The best order of 4 unequal inverse-square repellers in a linear harmonic trap

4 classical particles move on the x axis: 1 of kind A (charge q = 1, trap energy 0.5x² + 0.1x), 1 of kind B (charge q = 2, trap energy x² − x), 1 of kind C (charge q = 3, trap energy 1.5x² − 1.5x) and 1 of kind D (charge q = 4, trap energy 2x² − 0.4x). A pair at distance r adds qq′/r². Find the order in the ground state, and enclose its energy E₀.

Bounds, including the cost of other orders, are rounded outwards (lower ones down, upper ones up), and the closest rival's energy down and its slack up. Percentages come from the printed bounds.

In a fixed order each pair energy is convex in x′ − x, so it lies above its tangent at trial positions, a constant force 2qq′/r³. The particles then decouple. With G the net force on one from the others and the linear term, minimizing kx²/2 − Gx, where k = q, gives E ≥ E_trial − Σ (kx − G)²/(2k) for that whole order. Take ADCB at −2.3, −0.7, 1, 2.5. For each later particle, a row gives the distance, the pair energy and the force on that particle.
A₁ | 1.6, 1.5625, 1.953 | 3.3, 0.2755, 0.167 | 4.8, 0.0868, 0.036
D₂ | 1.7, 4.1522, 4.885 | 3.2, 0.7813, 0.488
C₃ | 1.5, 2.6667, 3.556
particle | G | kx | slack
A₁ | −2.256 | −2.3 | 0.00097
D₂ | −3.02 | −2.8 | 0.0061
C₃ | 2.996 | 3 | 2.7×10⁻⁶
B₄ | 5.08 | 5 | 0.0016
The rows' pair energies sum to 1.9248 + 4.9335 + 2.6667, and the trap adds 7.4250. The minimum for ADCB is therefore in [16.9413, 16.9500].

trial for ADCB | lower | upper | gap/E₀
equal spacing 1.6 from −2.3, matched to the equilibrium | 16.18 | 17.05 | 5.1%
equilibrium rounded to 0.1 | 16.9413 | 16.9500 | 0.051%
equilibrium rounded to 0.01 | 16.94783 | 16.94801 | 0.0011%
equilibrium rounded to 0.001 | 16.947953 | 16.947967 | 8.3×10⁻⁵%

The closest rival, ADBC, taken at −2.33, −0.75, 0.77, 2.2, has the unbalanced forces 0.003, −0.063, 0.047, 0.003, so it can't go below its energy less its slack, 17.421 − 0.002 = 17.419. Certifying all 24 orders at their equilibria, in interval arithmetic, took 0.03 s. The table has the lowest 14 and the highest two.
rank | order | spacings | E, at least
1 | ADCB | 1.59, 1.71, 1.51 | 16.947964
2 | ADBC | 1.58, 1.52, 1.43 | 17.421
3 | DACB | 1.27, 1.17, 1.49 | 18.59
4 | ABDC | 1.28, 1.49, 1.77 | 18.67
5 | ACDB | 1.46, 1.61, 1.67 | 19.09
6 | DABC | 1.25, 1.02, 1.40 | 19.18
7 | DCAB | 1.69, 1.13, 1.11 | 19.52
8 | DCBA | 1.71, 1.37, 1.16 | 19.85
9 | DBAC | 1.49, 0.97, 1.18 | 19.97
10 | DBCA | 1.53, 1.35, 1.31 | 19.97
11 | BADC | 1.05, 1.25, 1.76 | 20.14
12 | BDAC | 1.55, 1.24, 1.22 | 20.42
13 | BDCA | 1.57, 1.68, 1.33 | 20.65
14 | CADB | 1.13, 1.22, 1.66 | 21.25
23 | BCAD | 1.42, 1.06, 1.21 | 24.10
24 | CBAD | 1.33, 0.93, 1.19 | 24.87
The first equilibrium's energy is at most 16.947965. So 16.947964 ≤ E₀ ≤ 16.947965, and the ground state is ADCB. Any other order costs at least 0.47 more, about 2.8% of E₀.